# Selected configuration interaction with a rigorous bound on everything left out: 5 electrons in 5 orbitals of the radical [O]CBCl

The radical CH₃BClO (SMILES [O]CBCl). Bond lengths in Å: O–C 1.30; C–H6 1.12. We keep 5 electrons in 5 localized ROHF/cc-pVDZ orbitals of the doublet, and freeze the other 34. Filled in the mean field: 1 = σ(C–H6), 2 = σ(O–C). Half filled: 3 = p(O). Empty: 4 = σ*(O–C), 5 = σ*(C–H6). The exchange integrals (pq|pq) listed below are rounded up, to keep the repulsion positive.

H = Σ h_pq E_pq + ½ Σ (pq|rs) (E_pq E_rs − δ_qr E_ps), where E_pq = a†_p↑ a_q↑ + a†_p↓ a_q↓. It is defined by these rounded integrals, in millihartree, with h_pq = h_qp and (pq|rs) = (qp|rs) = (rs|pq). Any others are zero.
h11 = −2446, h22 = −3419, h33 = −2402, h44 = −1998, h55 = −1646, h12 = −119, h13 = −82, h14 = 91, h15 = −233, h23 = −15, h24 = −113, h25 = −23, h34 = −5, h35 = 38, h45 = 56
(11|11) = 661, (11|22) = 404, (11|33) = 312, (11|44) = 436, (11|55) = 611, (22|22) = 892, (22|33) = 645, (22|44) = 739, (22|55) = 424, (33|33) = 719, (33|44) = 563, (33|55) = 320, (44|44) = 688, (44|55) = 458, (55|55) = 617
(12|12) = 13, (13|13) = 17, (14|14) = 24, (15|15) = 147, (23|23) = 56, (24|24) = 177, (25|25) = 14, (34|34) = 29, (35|35) = 11, (45|45) = 28
(11|12) = 16, (11|13) = −46, (11|14) = −5, (11|15) = 4, (11|23) = 7, (11|24) = −70, (11|25) = 22, (11|34) = 1, (11|35) = 19, (11|45) = −18, (22|12) = 8, (22|13) = 42, (22|14) = −36, (22|15) = 96, (22|23) = −1, (22|24) = 103, (22|25) = −5, (22|35) = −31, (22|45) = −13, (33|12) = −1, (33|13) = 56, (33|14) = −24, (33|15) = 43, (33|24) = 156, (33|25) = −8, (33|35) = −43, (33|45) = −10, (44|12) = 7, (44|13) = 25, (44|14) = −23, (44|15) = 109, (44|23) = −1, (44|24) = 37, (44|25) = −4, (44|34) = 1, (44|35) = −26, (44|45) = −3, (55|12) = 11, (55|13) = −39, (55|14) = −1, (55|15) = 7, (55|23) = 4, (55|24) = −76, (55|25) = 16, (55|35) = 18, (55|45) = −10
(12|13) = −1, (12|14) = −13, (12|15) = 8, (12|23) = 13, (12|24) = −10, (12|25) = 10, (12|34) = 7, (12|45) = −14, (13|14) = −4, (13|15) = 14, (13|23) = −2, (13|24) = 27, (13|25) = −4, (13|34) = −1, (13|35) = −8, (13|45) = 1, (14|15) = −8, (14|23) = 1, (14|24) = −6, (14|25) = −12, (14|34) = 2, (14|35) = 3, (14|45) = 20, (15|23) = −2, (15|24) = −35, (15|25) = −2, (15|34) = 2, (15|35) = −23, (15|45) = 8, (23|24) = 1, (23|25) = 2, (23|34) = 35, (23|35) = −1, (23|45) = −8, (24|25) = −7, (24|35) = −15, (24|45) = −7, (25|34) = −1, (25|35) = 2, (25|45) = −16, (34|35) = −1, (34|45) = −4, (35|45) = −1

Proved bounds are rounded outwards, and the gaps between them come from the printed numbers. Means, estimates and other approximate numbers below are rounded one at a time, so a list of them can miss its exact total in the last digit, and one that shows as zero may just be small.

Let E be the lowest energy of 5 electrons with total spin 1/2. Diagonalizing H among a few configurations gives an upper bound, and second-order perturbation theory estimates what the others add. The aim is to turn that estimate into a lower bound, without using any matrix element between two of the others. Write n1 = E_11, T12 = E_12 + E_21 and so on.

## A cheap bound that depends only on the occupations

Let δn = n − (2, 2, 1, 0, 0), and let X_pq be δn_p for p = q and T_pq for p < q. Let W = ½ Σ (pq|rs) X_pq X_rs, summed over p ≤ q and r ≤ s. Then H − W is a one-electron operator, which is h plus the mean field's Hartree potential, less its Hartree energy and the self-interaction ½ Σ (pr|rq) E_pq:
H − W = −9566.5 − 435 δn1 − 758 δn2 − 185 δn3 + 442 δn4 + 335.5 δn5 − 79 T12 − 35 T13 + 0.5 T14 − 6.5 T15 − 3 T23 + 36 T24 − 2.5 T25 − 1.5 T34 − 22.5 T35 − 1.5 T45
Completing the square on each T in W leaves a screened repulsion between the δn alone. Rounded, with its diagonal lowered until an exact Cholesky factorization shows that W − W′ is a sum of squares, it is
W′ = 249 δn1² + 339.5 δn2² + 229.5 δn3² + 280.5 δn4² + 252.5 δn5² + 477 δn1 δn2 + 455 δn1 δn3 + 467 δn1 δn4 + 481 δn1 δn5 + 468 δn2 δn3 + 589 δn2 δn4 + 491 δn2 δn5 + 457 δn3 δn4 + 456 δn3 δn5 + 485 δn4 δn5
Squaring a_p ± a_q and its adjoint shows that ±T_pq is at most n_p + n_q, at most 4 − n_p − n_q, and so at most 2. Bound each T in H − W by the first of these if the mean field puts fewer than two electrons in p and q, by the second if it puts more, and otherwise by 2. Then H ≥ M, where
M = −9719.5 − 321 δn1 − 676 δn2 − 171 δn3 + 439 δn4 + 311.5 δn5 + W′

From here on, write the occupations in a row, and measure energies from that of the mean-field determinant 22100, which is −9148. M is −571.5 there, so it is a poor bound by itself. But it is positive for most occupations, and only three of the 51 ways to occupy the orbitals with this spin have M ≤ 0:
22100: −571.5, 22001: −63, 12200: −398

## Completing the square on the coupling

Let P project on some chosen occupations, with all their spin couplings, and Q on the rest. Take an energy L below the M of all the rest, and let D = Q (M − L) Q and C = Q H P. Then
H − L = (D + C)† D⁻¹ (D + C) + Q (H − M) Q + [P (H − L) P − C† D⁻¹ C].
The first two terms are nonnegative, so E ≥ L whenever the small matrix in brackets is. That matrix is second-order perturbation theory, with M in its denominators in place of the true energies. In each round below, the matrix in brackets was checked to be positive in exact arithmetic, and the upper bound, which is the lowest eigenvalue of PHP rounded up, was checked too. We stop if the two bounds differ by less than 1 millihartree plus 12% of the upper bound's size. Start with P as the occupations just listed.

## Round 1

P has three states. The upper bound is 0.0, and the highest L that works is −55.5. The lowest eigenvector x of the matrix in brackets has its main weights of about 1.00 on 22100.
For the main occupations outside P, the table shows the length v of the part of Hx that has them, the mean energy H̄ of that part, and how much it lowers the energy of x in perturbation theory and in the bound. The table has up to ten of them, those for which its last column is largest.

| occupations | v | H̄ | M | v²/(H̄ − L) | v²/(M − L) |
| --- | --- | --- | --- | --- | --- |
| 21110 | 42.2 | 1158 | 574.5 | 1.5 | 2.8 |
| 21011 | 28.4 | 2349 | 1088 | 0.3 | 0.7 |
| 20120 | 176.6 | 2607 | 1782.5 | 11.7 | 17.0 |
| 12101 | 17.7 | 681 | 81.5 | 0.4 | 2.3 |
| 12002 | 23.4 | 1619 | 613 | 0.3 | 0.8 |
| 11210 | 54.6 | 1874 | 747 | 1.5 | 3.7 |
| 11111 | 63.0 | 2317 | 1231.5 | 1.7 | 3.1 |
| 02201 | 16.1 | 1402 | 273 | 0.2 | 0.8 |
| 02120 | 24.1 | 2425 | 1198.5 | 0.2 | 0.5 |
| 02102 | 144.9 | 1656 | 775.5 | 12.3 | 25.3 |

Summed over everything outside P, with unrounded values, the energy of x is lowered by about 30.5 in perturbation theory and by 57.7 in the bound.
In the table, the difference is largest for 20120 and 02102, so move those into P.

## Round 2

P has five states. The upper bound is −24.7, and the highest L that works is −39.5. The lowest eigenvector x of the matrix in brackets has its main weights of about 0.98 on 22100.

| occupations | v | H̄ | M | v²/(H̄ − L) | v²/(M − L) |
| --- | --- | --- | --- | --- | --- |
| 21200 | 7.1 | 656 | 34.5 | 0.1 | 0.7 |
| 21110 | 45.4 | 1164 | 574.5 | 1.7 | 3.4 |
| 21011 | 29.7 | 2349 | 1088 | 0.4 | 0.8 |
| 12101 | 21.5 | 681 | 81.5 | 0.6 | 3.8 |
| 12002 | 29.2 | 1619 | 613 | 0.5 | 1.3 |
| 11210 | 59.5 | 1874 | 747 | 1.9 | 4.5 |
| 11111 | 56.4 | 2272 | 1231.5 | 1.4 | 2.5 |
| 02201 | 21.5 | 1402 | 273 | 0.3 | 1.5 |
| 02120 | 20.5 | 2425 | 1198.5 | 0.2 | 0.3 |
| 00122 | 25.8 | 4265 | 3145.5 | 0.2 | 0.2 |

Summed over everything outside P, with unrounded values, the energy of x is lowered by about 7.8 in perturbation theory and by 20.0 in the bound.
In the table, the difference is largest for 21110, 12101, 12002, 11210, 11111 and 02201, so move those into P.

## Round 3

P has 18 states. The upper bound is −29.5, and the highest L that works is −31.5. The lowest eigenvector x of the matrix in brackets has its main weights of about 0.98 on 22100.

Summed over everything outside P, with unrounded values, the energy of x is lowered by about 1.1 in perturbation theory and by 2.0 in the bound.
The two bounds are now close, so stop here.

## Result

So −9179.5 ≤ E ≤ −9177.5 is proved for this Hamiltonian. The window is 2.0 millihartree wide, against the 29.5 by which the upper bound lies below the mean-field determinant. Diagonalizing in floating point gives E ≈ −9178.6, which isn't part of the proof.

# The same method for 5 electrons in 5 orbitals of the radical [O]CBCl with its O–C bond stretched to 1.75 Å

The radical CH₃BClO (SMILES [O]CBCl), with its O–C bond stretched from 1.30 to 1.75 Å. Bond lengths in Å: C–H6 1.12. We keep 5 electrons in 5 localized ROHF/cc-pVDZ orbitals of the doublet, and freeze the other 34. Filled in the mean field: 1 = σ(C–H6), 2 = σ(O–C). Half filled: 3 = p(O). Empty: 4 = σ*(O–C), 5 = σ*(C–H6). The exchange integrals (pq|pq) listed below are rounded up, to keep the repulsion positive.

H = Σ h_pq E_pq + ½ Σ (pq|rs) (E_pq E_rs − δ_qr E_ps), where E_pq = a†_p↑ a_q↑ + a†_p↓ a_q↓. It is defined by these rounded integrals, in units of 10 millihartree, with h_pq = h_qp and (pq|rs) = (qp|rs) = (rs|pq). Any others are zero.
h11 = −229, h22 = −257, h33 = −223, h44 = −201, h55 = −147, h12 = −9, h13 = 2, h14 = 7, h15 = −17, h23 = 1, h24 = −9, h25 = −2, h35 = −1, h45 = 8
(11|11) = 68, (11|22) = 34, (11|33) = 25, (11|44) = 42, (11|55) = 62, (22|22) = 67, (22|33) = 59, (22|44) = 59, (22|55) = 35, (33|33) = 80, (33|44) = 50, (33|55) = 25, (44|44) = 60, (44|55) = 42, (55|55) = 62
(12|12) = 2, (13|13) = 1, (14|14) = 3, (15|15) = 16, (23|23) = 4, (24|24) = 19, (25|25) = 2, (34|34) = 3, (35|35) = 1, (45|45) = 3
(11|13) = 2, (11|23) = −1, (11|24) = −10, (11|25) = 3, (11|35) = −1, (11|45) = −1, (22|12) = 2, (22|13) = −1, (22|14) = −3, (22|15) = 7, (22|24) = 9, (22|25) = −1, (22|35) = 1, (22|45) = −2, (33|12) = 1, (33|13) = −2, (33|14) = −2, (33|15) = 3, (33|24) = 19, (33|25) = −2, (33|35) = 2, (33|45) = −2, (44|12) = 2, (44|13) = −1, (44|14) = −2, (44|15) = 10, (44|35) = 1, (44|45) = −1, (55|13) = 2, (55|15) = −1, (55|24) = −10, (55|25) = 2, (55|35) = −1
(12|14) = −2, (12|15) = 1, (12|24) = −1, (12|25) = 1, (12|45) = −1, (13|24) = −1, (14|15) = −1, (14|25) = −1, (14|45) = 2, (15|24) = −4, (15|25) = −1, (15|35) = 1, (15|45) = 1, (23|34) = 2, (24|25) = −1, (24|35) = 1, (24|45) = −1, (25|45) = −1

Let E be the lowest energy of 5 electrons with total spin 1/2.

## A cheap bound that depends only on the occupations

Let δn = n − (2, 2, 1, 0, 0), and let X_pq be δn_p for p = q and T_pq for p < q. Let W = ½ Σ (pq|rs) X_pq X_rs, summed over p ≤ q and r ≤ s. Then H − W is a one-electron operator, which is h plus the mean field's Hartree potential, less its Hartree energy and the self-interaction ½ Σ (pr|rq) E_pq:
H − W = −809.5 − 45 δn1 − 43 δn2 − 19.5 δn3 + 7 δn4 + 30 δn5 − 4.5 T12 + 1.5 T13 − T15 − T23 + 4 T24 − 0.5 T25 + 0.5 T35 + 1.5 T45
Completing the square on each T in W leaves a screened repulsion between the δn alone. Rounded, with its diagonal lowered until an exact Cholesky factorization shows that W − W′ is a sum of squares, it is
W′ = 26 δn1² + 26 δn2² + 25.5 δn3² + 24.5 δn4² + 25 δn5² + 42 δn1 δn2 + 41 δn1 δn3 + 45 δn1 δn4 + 51 δn1 δn5 + 42 δn2 δn3 + 51 δn2 δn4 + 44 δn2 δn5 + 42 δn3 δn4 + 40 δn3 δn5 + 46 δn4 δn5
Squaring a_p ± a_q and its adjoint shows that ±T_pq is at most n_p + n_q, at most 4 − n_p − n_q, and so at most 2. Bound each T in H − W by the first of these if the mean field puts fewer than two electrons in p and q, by the second if it puts more, and otherwise by 2. Then H ≥ M, where
M = −823.5 − 39 δn1 − 37.5 δn2 − 17.5 δn3 + 5.5 δn4 + 28 δn5 + W′

From here on, write the occupations in a row, and measure energies from that of the mean-field determinant 22100, which is −765. M is −58.5 there, so it is a poor bound by itself. But it is positive for most occupations, and only seven of the 51 ways to occupy the orbitals with this spin have M ≤ 0:
22100: −58.5, 22010: −27.5, 22001: −2.5, 21200: −29, 21110: −16, 12200: −26.5, 12110: −8.5

## Completing the square on the coupling

In each round below, the matrix in brackets was checked to be positive in exact arithmetic, and the upper bound, which is the lowest eigenvalue of PHP rounded up, was checked too. Start with P as the occupations just listed.

## Round 1

P has nine states. The upper bound is −0.18, and the highest L that works is −14.20. The lowest eigenvector x of the matrix in brackets has its main weights of about 0.97 on 22100.

| occupations | v | H̄ | M | v²/(H̄ − L) | v²/(M − L) |
| --- | --- | --- | --- | --- | --- |
| 21011 | 1.56 | 177.5 | 42 | 0.01 | 0.04 |
| 20120 | 19.92 | 118.0 | 25.5 | 3.00 | 10.00 |
| 20111 | 1.40 | 160.4 | 59.5 | 0.01 | 0.03 |
| 20102 | 2.08 | 234.0 | 100.5 | 0.02 | 0.04 |
| 12101 | 1.06 | 90.7 | 8.5 | 0.01 | 0.05 |
| 11210 | 5.75 | 123.4 | 13 | 0.24 | 1.22 |
| 11111 | 7.44 | 162.6 | 50 | 0.31 | 0.86 |
| 10220 | 2.07 | 152.0 | 51.5 | 0.03 | 0.07 |
| 02120 | 2.70 | 162.0 | 52.5 | 0.04 | 0.11 |
| 02102 | 15.70 | 162.0 | 75.5 | 1.40 | 2.75 |

Summed over everything outside P, with unrounded values, the energy of x is lowered by about 5.13 in perturbation theory and by 15.27 in the bound.
In the table, the difference is largest for 20120, so move that into P.

## Round 2

P has ten states. The upper bound is −3.25, and the highest L that works is −9.58. The lowest eigenvector x of the matrix in brackets has its main weights of about 0.46 on 22100 and 0.52 on 12200.

| occupations | v | H̄ | M | v²/(H̄ − L) | v²/(M − L) |
| --- | --- | --- | --- | --- | --- |
| 12101 | 2.62 | 79.2 | 8.5 | 0.08 | 0.38 |
| 12020 | 2.18 | 92.0 | 25.5 | 0.05 | 0.14 |
| 11210 | 28.35 | 123.3 | 13 | 6.05 | 35.59 |
| 11201 | 4.81 | 100.7 | 35 | 0.21 | 0.52 |
| 11111 | 5.22 | 160.9 | 50 | 0.16 | 0.46 |
| 10220 | 13.68 | 152.0 | 51.5 | 1.16 | 3.06 |
| 02210 | 1.67 | 175.0 | 31.5 | 0.02 | 0.07 |
| 02120 | 1.82 | 162.0 | 52.5 | 0.02 | 0.05 |
| 02102 | 10.12 | 162.0 | 75.5 | 0.60 | 1.20 |
| 01211 | 3.78 | 204.6 | 79 | 0.07 | 0.16 |

Summed over everything outside P, with unrounded values, the energy of x is lowered by about 8.50 in perturbation theory and by 41.88 in the bound.
In the table, the difference is largest for 11210, so move that into P.

## Round 3

P has twelve states. The upper bound is −3.26, and the highest L that works is −7.41. The lowest eigenvector x of the matrix in brackets has its main weights of about 0.97 on 22100 and 0.02 on 20120.

| occupations | v | H̄ | M | v²/(H̄ − L) | v²/(M − L) |
| --- | --- | --- | --- | --- | --- |
| 21011 | 1.20 | 177.5 | 42 | 0.01 | 0.03 |
| 20111 | 2.23 | 160.2 | 59.5 | 0.03 | 0.07 |
| 20102 | 1.55 | 234.0 | 100.5 | 0.01 | 0.02 |
| 12101 | 1.25 | 94.0 | 8.5 | 0.02 | 0.10 |
| 11111 | 6.21 | 160.2 | 50 | 0.23 | 0.67 |
| 11102 | 1.39 | 166.4 | 78 | 0.01 | 0.02 |
| 02120 | 2.60 | 162.0 | 52.5 | 0.04 | 0.11 |
| 02111 | 1.37 | 145.8 | 60.5 | 0.01 | 0.03 |
| 02102 | 15.77 | 162.0 | 75.5 | 1.47 | 3.00 |
| 00122 | 2.41 | 276.0 | 155.5 | 0.02 | 0.04 |

Summed over everything outside P, with unrounded values, the energy of x is lowered by about 1.87 in perturbation theory and by 4.16 in the bound.
In the table, the difference is largest for 11111 and 02102, so move those into P.

## Round 4

P has 18 states. The upper bound is −4.95, and the highest L that works is −5.52. The lowest eigenvector x of the matrix in brackets has its main weights of about 0.96 on 22100 and 0.02 on 20120.

Summed over everything outside P, with unrounded values, the energy of x is lowered by about 0.24 in perturbation theory and by 0.59 in the bound.
The two bounds are now close, so stop here.

## Result

So −770.52 ≤ E ≤ −769.95 is proved for this Hamiltonian. The window is 0.57 wide (about 5.7 millihartree), against the 4.95 by which the upper bound lies below the mean-field determinant. Diagonalizing in floating point gives E ≈ −770.18, which isn't part of the proof.

# The same method for 5 electrons in 5 orbitals of the radical [O]CBCl with its O–C bond stretched to 2.05 Å

The radical CH₃BClO (SMILES [O]CBCl), with its O–C bond stretched from 1.30 to 2.05 Å. Bond lengths in Å: C–H6 1.12. We keep 5 electrons in 5 localized ROHF/cc-pVDZ orbitals of the doublet, and freeze the other 34. Filled in the mean field: 1 = σ(C–H6), 2 = σ(O–C). Half filled: 3 = p(O). Empty: 4 = σ*(O–C), 5 = σ*(C–H6). The exchange integrals (pq|pq) listed below are rounded up, to keep the repulsion positive.

H = Σ h_pq E_pq + ½ Σ (pq|rs) (E_pq E_rs − δ_qr E_ps), where E_pq = a†_p↑ a_q↑ + a†_p↓ a_q↓. It is defined by these rounded integrals, in units of 10 millihartree, with h_pq = h_qp and (pq|rs) = (qp|rs) = (rs|pq). Any others are zero.
h11 = −221, h22 = −225, h33 = −212, h44 = −193, h55 = −139, h12 = −6, h13 = 1, h14 = 5, h15 = −14, h23 = 1, h24 = −8, h25 = −1, h35 = −1, h45 = 9
(11|11) = 68, (11|22) = 31, (11|33) = 22, (11|44) = 41, (11|55) = 62, (22|22) = 58, (22|33) = 56, (22|44) = 51, (22|55) = 31, (33|33) = 81, (33|44) = 45, (33|55) = 22, (44|44) = 56, (44|55) = 41, (55|55) = 62
(12|12) = 2, (13|13) = 1, (14|14) = 3, (15|15) = 16, (23|23) = 3, (24|24) = 18, (25|25) = 2, (34|34) = 2, (35|35) = 1, (45|45) = 3
(11|13) = 1, (11|14) = 1, (11|24) = −11, (11|25) = 3, (11|35) = −1, (22|12) = 2, (22|13) = −1, (22|14) = −2, (22|15) = 6, (22|24) = 9, (22|25) = −1, (22|35) = 1, (22|45) = −2, (33|12) = 1, (33|13) = −1, (33|14) = −2, (33|15) = 3, (33|24) = 20, (33|25) = −2, (33|35) = 1, (33|45) = −2, (44|12) = 2, (44|14) = −2, (44|15) = 10, (44|24) = −2, (55|13) = 1, (55|15) = −1, (55|24) = −11, (55|25) = 2, (55|35) = −1
(12|14) = −2, (12|15) = 1, (12|25) = 1, (12|45) = −1, (13|24) = −1, (14|15) = −1, (14|25) = −1, (14|45) = 2, (15|24) = −4, (15|25) = −1, (15|35) = 1, (23|34) = 2, (24|25) = −1, (24|35) = 1, (24|45) = −1, (25|45) = −1

Let E be the lowest energy of 5 electrons with total spin 1/2.

## A cheap bound that depends only on the occupations

Let δn = n − (2, 2, 1, 0, 0), and let X_pq be δn_p for p = q and T_pq for p < q. Let W = ½ Σ (pq|rs) X_pq X_rs, summed over p ≤ q and r ≤ s. Then H − W is a one-electron operator, which is h plus the mean field's Hartree potential, less its Hartree energy and the self-interaction ½ Σ (pr|rq) E_pq:
H − W = −748.5 − 46 δn1 − 32.5 δn2 − 19 δn3 − 5 δn4 + 27 δn5 − 1.5 T12 − 0.5 T13 + 1.5 T14 + T23 + 5 T24 + 0.5 T25 + 4 T45
Completing the square on each T in W leaves a screened repulsion between the δn alone. Rounded, with its diagonal lowered until an exact Cholesky factorization shows that W − W′ is a sum of squares, it is
W′ = 27 δn1² + 23 δn2² + 26 δn3² + 23.5 δn4² + 26 δn5² + 39 δn1 δn2 + 37 δn1 δn3 + 41 δn1 δn4 + 53 δn1 δn5 + 42 δn2 δn3 + 47 δn2 δn4 + 39 δn2 δn5 + 41 δn3 δn4 + 36 δn3 δn5 + 42 δn4 δn5
Squaring a_p ± a_q and its adjoint shows that ±T_pq is at most n_p + n_q, at most 4 − n_p − n_q, and so at most 2. Bound each T in H − W by the first of these if the mean field puts fewer than two electrons in p and q, by the second if it puts more, and otherwise by 2. Then H ≥ M, where
M = −764 − 44 δn1 − 30 δn2 − 17.5 δn3 − 9 δn4 + 23 δn5 + W′

From here on, write the occupations in a row, and measure energies from that of the mean-field determinant 22100, which is −706. M is −58 there, so it is a poor bound by itself. But it is positive for most occupations, and only ten of the 51 ways to occupy the orbitals with this spin have M ≤ 0:
22100: −58, 22010: −41, 22001: −1.5, 21200: −38.5, 21110: −37.5, 21020: −19.5, 20210: −20, 20120: −18, 12200: −15.5, 12110: −13.5

## Completing the square on the coupling

In each round below, the matrix in brackets was checked to be positive in exact arithmetic, and the upper bound, which is the lowest eigenvalue of PHP rounded up, was checked too. Start with P as the occupations just listed.

## Round 1

P has twelve states. The upper bound is −4.53, and the highest L that works is −19.22. The lowest eigenvector x of the matrix in brackets has its main weights of about 0.98 on 12200.
So L is now limited by a state that is unlike the mean field. What lowers it most is its coupling to 11210, whose M is 21.22 above L.

| occupations | v | H̄ | M | v²/(H̄ − L) | v²/(M − L) |
| --- | --- | --- | --- | --- | --- |
| 12101 | 1.25 | 68.8 | 9 | 0.02 | 0.06 |
| 12020 | 1.99 | 70.0 | 5.5 | 0.04 | 0.16 |
| 11210 | 40.94 | 102.3 | 2 | 13.79 | 78.99 |
| 11201 | 4.90 | 85.3 | 27.5 | 0.23 | 0.51 |
| 11111 | 2.50 | 129.2 | 30.5 | 0.04 | 0.13 |
| 10220 | 17.80 | 110.0 | 18.5 | 2.45 | 8.40 |
| 10211 | 1.82 | 125.0 | 47 | 0.02 | 0.05 |
| 02210 | 3.06 | 168.0 | 46 | 0.05 | 0.14 |
| 02201 | 3.04 | 153.0 | 51.5 | 0.05 | 0.13 |
| 01211 | 5.14 | 183.1 | 70 | 0.13 | 0.30 |

Summed over everything outside P, with unrounded values, the energy of x is lowered by about 16.88 in perturbation theory and by 88.95 in the bound.
In the table, the difference is largest for 11210, so move that into P.

## Round 2

P has 14 states. The upper bound is −4.54, and the highest L that works is −9.29. The lowest eigenvector x of the matrix in brackets has its main weights of about 0.93 on 22100, 0.02 on 21110 and 0.05 on 20120.

| occupations | v | H̄ | M | v²/(H̄ − L) | v²/(M − L) |
| --- | --- | --- | --- | --- | --- |
| 21101 | 1.64 | 77.5 | 5 | 0.03 | 0.19 |
| 21011 | 2.05 | 159.7 | 23 | 0.02 | 0.13 |
| 20111 | 4.01 | 127.6 | 27.5 | 0.12 | 0.44 |
| 11111 | 5.95 | 135.2 | 30.5 | 0.25 | 0.89 |
| 10121 | 1.75 | 170.8 | 51 | 0.02 | 0.05 |
| 02120 | 2.27 | 137.0 | 50 | 0.04 | 0.09 |
| 02111 | 1.35 | 132.3 | 55.5 | 0.01 | 0.03 |
| 02102 | 15.40 | 158.0 | 76 | 1.42 | 2.78 |
| 01112 | 2.34 | 184.3 | 98.5 | 0.03 | 0.05 |
| 00122 | 3.57 | 237.0 | 120 | 0.05 | 0.10 |

Summed over everything outside P, with unrounded values, the energy of x is lowered by about 2.02 in perturbation theory and by 4.84 in the bound.
In the table, the difference is largest for 20111, 11111 and 02102, so move those into P.

## Round 3

P has 22 states. The upper bound is −6.32, and the highest L that works is −7.17. The lowest eigenvector x of the matrix in brackets has its main weights of about 0.91 on 22100, 0.03 on 21110 and 0.05 on 20120.

Summed over everything outside P, with unrounded values, the energy of x is lowered by about 0.36 in perturbation theory and by 1.06 in the bound.
The two bounds are now close, so stop here.

## Result

So −713.17 ≤ E ≤ −712.32 is proved for this Hamiltonian. The window is 0.85 wide (about 8.5 millihartree), against the 6.32 by which the upper bound lies below the mean-field determinant. Diagonalizing in floating point gives E ≈ −712.63, which isn't part of the proof.